Testing six moments of three qubits

X, Y, Z are Pauli matrices. Does any state have these means?
  (a) ⟨X₃⟩ = 0.4, ⟨Z₂⟩ = −0.4, ⟨X₁X₂⟩ = −0.5, ⟨Z₂X₃⟩ = −0.8, ⟨X₁X₂X₃⟩ = −0.1, ⟨X₁X₂Z₃⟩ = −0.9
  (b) ⟨X₃⟩ = 0.1, ⟨Z₂⟩ = 0.1, ⟨X₁X₂⟩ = −0.9, ⟨Z₂X₃⟩ = 0.5, ⟨X₁X₂X₃⟩ = 0.2, ⟨X₁X₂Z₃⟩ = −0.1
  (c) ⟨X₃⟩ = −0.1, ⟨Z₂⟩ = 0.5, ⟨X₁X₂⟩ = −0.2, ⟨Z₂X₃⟩ = 0.4, ⟨X₁X₂X₃⟩ = 0.1, ⟨X₁X₂Z₃⟩ = 0.9
  (d) ⟨X₃⟩ = −0.4, ⟨Z₂⟩ = −0.4, ⟨X₁X₂⟩ = 0, ⟨Z₂X₃⟩ = 0.8, ⟨X₁X₂X₃⟩ = 0.4, ⟨X₁X₂Z₃⟩ = −0.6

(a) For A = x₁·X₁X₃ + x₂·X₁Z₃ + x₃·X₂Z₃ + x₄·iX₂Y₃ + x₅·Y₂Y₃ with real x, every state has ⟨A†A⟩ = xᵀMx ≥ 0. Here Mᵢⱼ is the real part of ⟨Oᵢ†Oⱼ⟩, for the operators O in A:
  M₁₁ = 1; M₁₂ = 0; M₁₃ = 0; M₁₄ = −⟨X₁X₂Z₃⟩; M₁₅ = 0
  M₂₂ = 1; M₂₃ = ⟨X₁X₂⟩; M₂₄ = ⟨X₁X₂X₃⟩; M₂₅ = 0
  M₃₃ = 1; M₃₄ = ⟨X₃⟩; M₃₅ = ⟨Z₂X₃⟩
  M₄₄ = 1; M₄₅ = ⟨Z₂⟩
  M₅₅ = 1
With the given numbers, M = [[1, 0, 0, 0.9, 0], [0, 1, −0.5, −0.1, 0], [0, −0.5, 1, 0.4, −0.8], [0.9, −0.1, 0.4, 1, −0.4], [0, 0, −0.8, −0.4, 1]]. No principal 2 × 2 minor is negative. Completing squares,
  10xᵀMx = (1/10)(10x₁ + 9x₄)² + (2/5)(−4x₃ − 2x₄ + 5x₅)² + (1/30)(−10x₂ + 8x₃ + 3x₄)² + (1/60)(20x₂ − 7x₃)² + (13/20)x₃².

No square has a negative coefficient, which proves nothing by itself. But the means are those of 2|↑↑↑⟩ − |↑↑↓⟩ + |↑↓↑⟩ − |↓↑↑⟩ − 3|↓↓↑⟩ − 2|↓↓↓⟩ (with Z = 1 on ↑), of squared norm 20.

(b) With the given numbers, M = [[1, 0, 0, 0.1, 0], [0, 1, −0.9, 0.2, 0], [0, −0.9, 1, 0.1, 0.5], [0.1, 0.2, 0.1, 1, 0.1], [0, 0, 0.5, 0.1, 1]]. Completing squares,
  10xᵀMx = (1/10)(10x₁ + x₄)² + (1/10)(10x₂ − 9x₃ + 2x₄)² + (1/10)(5x₃ + x₄ + 10x₅)² + (1/940)(23x₃ + 94x₄)² − (1093/940)x₃².

The squared forms are independent, so a negative coefficient makes xᵀMx negative for some x, and no state has these means. For example, A = 2X₁Z₃ + 2X₂Z₃ − Y₂Y₃ demands 9 + 8⟨X₁X₂⟩ − 4⟨Z₂X₃⟩ ≥ 0, but 9 + 8·(−0.9) − 4·0.5 = −0.2.

(c) With the given numbers, M = [[1, 0, 0, −0.9, 0], [0, 1, −0.2, 0.1, 0], [0, −0.2, 1, −0.1, 0.4], [−0.9, 0.1, −0.1, 1, 0.5], [0, 0, 0.4, 0.5, 1]]. Completing squares,
  10xᵀMx = (1/10)(10x₁ − 9x₄)² + (1/10)(10x₂ − 2x₃ + x₄)² + (1/45)(−4x₃ + 9x₄ + 25x₅)² + (2/585)(52x₃ + 35x₅)² − (105/13)x₅².

No state has these means: A = 2X₁X₃ + X₂Z₃ + 2iX₂Y₃ − Y₂Y₃ demands 10 − 8⟨X₁X₂Z₃⟩ + 4⟨X₃⟩ − 2⟨Z₂X₃⟩ − 4⟨Z₂⟩ ≥ 0, but 10 − 8·0.9 + 4·(−0.1) − 2·0.4 − 4·0.5 = −0.4.

(d) With the given numbers, M = [[1, 0, 0, 0.6, 0], [0, 1, 0, 0.4, 0], [0, 0, 1, −0.4, 0.8], [0.6, 0.4, −0.4, 1, −0.4], [0, 0, 0.8, −0.4, 1]]. Completing squares,
  5xᵀMx = (1/5)(5x₁ + 3x₄)² + (1/5)(5x₂ + 2x₄)² + (1/5)(5x₃ − 2x₄ + 4x₅)² + (1/10)(4x₄ − x₅)² + (17/10)x₅².

The means pass, and are those of 2|↑↑↑⟩ + |↑↑↓⟩ + |↑↓↑⟩ + |↓↑↑⟩ − 2|↓↓↑⟩ + 3|↓↓↓⟩, of squared norm 20.